Closed-form bounds for a benzenoid C₃₀H₁₈ hydrocarbon of seven rings in the Hubbard model

The molecule is C₃₀H₁₈, with the SMILES c1ccc2c(c1)ccc1cc3cc4cc5ccc6ccccc6c5cc4cc3cc12. Its 30 carbons, numbered in that order, have one π orbital each, and the 36 bonds are 1–2–3–4–5–6, 7–8–…–30, 1–6, 4–30, 5–7, 9–30, 11–28, 13–26, 15–24 and 18–23. The Hamiltonian is H = −t Σ hᵢⱼ + U Σ nᵢ↑nᵢ↓, where hᵢⱼ = Σσ (c†ᵢσ cⱼσ + h.c.) hops along a bond. Here t = 1 and U = 2, so energies are in units of t.

We bracket E₀, the lowest energy of this finite lattice model with 30 π electrons, from the bond graph and its spectrum. Working figures are rounded, while bounds come from interval arithmetic.

Bounds are rounded outwards (lower ones down, upper ones up), and working figures to the nearest. Gaps and percentages come from the printed bounds, and a percentage after “at least” is rounded down.

The graph is bipartite, with the 15 atoms 1, 3, 5, 8, 10, 12, 14, 16, 18, 20, 22, 24, 26, 28 and 30 on one sublattice and 15 on the other, so by Lieb's theorem the ground state has spin 0. Its adjacency matrix A has no zero eigenvalues, and the eigenvalues are ±x, where y = x² solves y¹⁵ − 36y¹⁴ + 576y¹³ − … − 400 = 0. So x = 2.5384, 2.4348, 2.2226, 1.9506, 1.7086, 1.5163, 1.4999, 1.3197, 1.3058, 1.1424, 1.0322, 0.7691, 0.7536, 0.6052 and 0.2695. Dropping the repulsion gives E₀ ≥ −2Σx ≥ −42.138.

At half filling the repulsion equals Σ(nᵢ − 1)². Give each atom all of its repulsion and half of each hop. Its d neighbours act as one orbital with hopping √d/2, so that star's lowest energy is 0.5 − √(0.25 + d). With 18 of degree 2 and 12 of degree 3, E₀ ≥ −18×1.0000 − 12×1.3028 = −33.6336.

Langer and Mattis's bound splits H − 15 by spin, into two copies of Tσ + 0.5Σsᵢ(nᵢσ − ½), where Tσ is one spin's hopping and sᵢ = 2nᵢ,−σ − 1 = ±1 is conserved. With s the diagonal matrix of those signs, each is at least −½tr√(A² + 0.25 − 0.5(As + sA)). Changing sign on one sublattice reverses only the last term, so by concavity it can be dropped:
E₀ ≥ 15 − tr√(A² + 0.25) ≈ 15 − 2(2.5872 + 2.4856 + 2.2781 + 2.0137 + 1.7803 + 1.5966 + 1.5810 + 1.4112 + 1.3983 + 1.2470 + 1.1469 + 0.9173 + 0.9044 + 0.7850 + 0.5680) = −30.4012, and the certified bound is E₀ ≥ −30.402.

Counting closed walks avoids the eigenvalues. From tr A² = 72, Jensen's inequality gives E₀ ≥ 15 − 30√(12/5 + 0.25) ≥ −33.837. The graph has 36 bonds, 54 two-bond paths, 80 three-bond paths, 12 three-armed stars and seven 6-cycles, so tr A⁴ = 2×36 + 4×54 = 288 and tr A⁶ = 2×36 + 12×54 + 6×80 + 12×12 + 12×7 = 1428. The Gauss rule with these moments of y = x² has nodes at the roots of 48y² − 307y + 276, 1.082 and 5.314, with weights 20.657 and 9.343. It can only overestimate √(y + 0.25), whose fourth derivative is negative, so E₀ ≥ −30.880, which recovers 86% of the 3.435 that Jensen lost.

From above, the free determinant has double occupancy 1/4 on each atom, so E₀ ≤ 15 − 2Σx ≤ −27.137. A self-consistent unrestricted determinant reaches −27.166, with |n↑ − n↓| = 0.34 (12), 0.33 (27), 0.29 (10, 14), 0.26 (25, 29), 0.18 (7, 17), 0.16 (8, 16), 0.14 (11, 13, 24, 26, 28, 30), 0.13 (9, 15), 0.10 (3, 6, 19, 22), 0.09 (1, 2, 4, 20, 21, 23) and 0.08 (5, 18) on the atoms in brackets.

The free determinant Φ can also be mixed with Σ(nᵢ↑ − ½)(nᵢ↓ − ½)Φ. Φ's bond orders pᵢⱼ = (sign A)ᵢⱼ are 0.631 (1–2), 0.698 (1–6), 0.692 (2–3), 0.599 (3–4), 0.547 (4–5), 0.443 (4–30), 0.584 (5–6), 0.489 (5–7), 0.785 (7–8), 0.491 (8–9), 0.641 (9–10), 0.485 (9–30), 0.567 (10–11), 0.598 (11–12), 0.461 (11–28), 0.660 (24–25), 0.561 (25–26) and 0.601 (26–27) up to symmetry. Before rounding, they have Σp⁴ = 4.9852 over all pairs and Σp³ = 7.7208 over bonds. By Wick's theorem the new state has norm² v = (30 + 2×4.9852)/16 = 2.4982, and lies (42.1374 + 2×7.7208)/(4v) = 5.7620 above Φ. This two-state mixture has about −27.1374 + 2.8810 − √(2.8810² + 4v), and gives E₀ ≤ −28.533.

With the two-state mixture, −30.402 ≤ E₀ ≤ −28.533, a gap of 6.6% of that state's binding energy from separate atoms. A matrix-product state of bond dimension 200 reaches −29.061, so at least 28% of that gap is on the upper side. The ground state is also a trial state at any other U′, with energy E₀ + (U′ − 2)D, where D = Σ⟨nᵢ↑nᵢ↓⟩. Langer and Mattis's bound is −38.619 at U′ = 0.5 and −23.126 at U′ = 4, so (−23.126 + 29.061)/2 ≤ D ≤ (−29.061 + 38.619)/1.5. The mean double occupancy D/30 therefore lies between 0.098 and 0.213.